Two electrons in a prolate quantum dot

Two electrons in a trap with frequencies 2, 2 and 1 have the relative Hamiltonian H = p² + ¼[4(x² + y²) + z²] + λ/r on ℝ³, in oscillator units, with λ = 20. E₁ ≤ E₂ ≤ … are its triplet levels that are odd in z, with angular momentum 2 about that axis.

Bounds, including ρ, are rounded outwards (lower ones down, upper ones up). Gaps come from the printed numbers.

At λ = 0, the levels (i + ½) + 2(j + 1), with i odd and j = 2, 4, …, begin with 7.5 at (1, 2), 9.5 at (3, 2), 11.5 at (1, 4), 11.5 at (5, 2), 13.5 at (3, 4), 13.5 at (7, 2), 15.5 at (1, 6), 15.5 at (5, 4), 15.5 at (9, 2) and 17.5 at (3, 6). The tangent 20/r ≥ 30/3.55 − 10r²/3.55³ takes 0.894077 off each squared trap frequency, leaving modes 0.32546 and 1.76236. So E₁ ≥ 14.225 from 8.45070 + 1.5 × 0.32546 + 3 × 1.76236 and E₂ ≥ 14.876 from 8.45070 + 3.5 × 0.32546 + 3 × 1.76236.

Trial functions are rᵏ Y(l, m = 2) exp(−0.35r²), with θ the angle from the z axis and |l| ≤ k ≤ D. H sends rᵏ to [l(l + 1) − k(k + 1)]rᵏ⁻² + λrᵏ⁻¹ + (1.4k + 2.1)rᵏ + (0.51 − 0.75 cos²θ)rᵏ⁺², and between l = 3, 5 and 7, cos²θ has diagonal 1/3, 17/39, 103/221 and couplings √(4/99) and √(96/1859).

Levels rise with λ, and if Eₙ₊₁ ≥ ρ, a state with mean η < ρ and variance σ² proves Eₙ ≥ η − σ²/(ρ − η). So start from E₁₀ ≥ 17.5, and raise λ while the Ritz value of E₉ (D = 28) stays under that.
λ | Ritz values just below η | η − σ²/(ρ − η) | from here on
5 | 14.95, 15.20, 16.84, 17.02 | 17.3485 − (6.7×10⁻⁷)/(17.5 − 17.3485) | E₉ ≥ 17.348
5.5 | 13.66, 15.09, 15.37, 16.97 | 17.1694 − (7.9×10⁻⁶)/(17.348 − 17.1694) | E₈ ≥ 17.169
6 | 13.41, 13.84, 15.23, 15.53 | 17.1014 − (7.9×10⁻⁶)/(17.169 − 17.1014) | E₇ ≥ 17.101
10.5 | 13.18, 14.78, 15.44, 16.49 | 16.9883 − (7.7×10⁻⁷)/(17.101 − 16.9883) | E₆ ≥ 16.988
12 | 12.22, 13.67, 15.23, 15.94 | 16.9092 − (1.5×10⁻⁶)/(16.988 − 16.9092) | E₅ ≥ 16.909
14.5 | 13.05, 14.48, 15.98 | 16.7492 − (5.2×10⁻⁸)/(16.909 − 16.7492) | E₄ ≥ 16.749
17 | 13.85, 15.26 | 16.7086 − (2.2×10⁻⁷)/(16.749 − 16.7086) | E₃ ≥ 16.708

At λ = 20, take ρ = 16.708. On the lowest two Ritz vectors, each negative eigenvalue μ of H − ρ against (H − ρ)² gives one of Lehmann's lower bounds ρ + 1/μ, from E₂ down. E₁'s gap is relative to its Coulomb shift 7.25.
D | functions | E₂ | E₁ | σ² for E₁ | gap | time
4 | 2 | [12.86, 20.85] | ≤ 16.137 | 1.9 | – | 5 ms
6 | 6 | [14.72, 17.70] | ≤ 15.250 | 1.3 | – | 7 ms
8 | 12 | [14.84, 16.76] | ≤ 14.899 | 0.62 | – | 9 ms
12 | 30 | [15.51, 16.22] | [14.708, 14.758] | 0.051 | 0.69% | 20 ms
16 | 56 | [16.136, 16.171] | [14.75130, 14.75189] | 0.0011 | 0.0081% | 40 ms
24 | 132 | [16.1687348, 16.1687405] | [14.751808863, 14.751808902] | 7.3×10⁻⁸ | 5.4×10⁻⁷% | 80 ms
For E₁ alone, ρ = 14.876 would have served too. E₁'s trial state has weights 0.3986, 0.4137, 0.1508, 0.0316, 0.0047, 0.0005 in l = 3, 5, 7, 9, 11, 13, and under 0.0001 in each other l.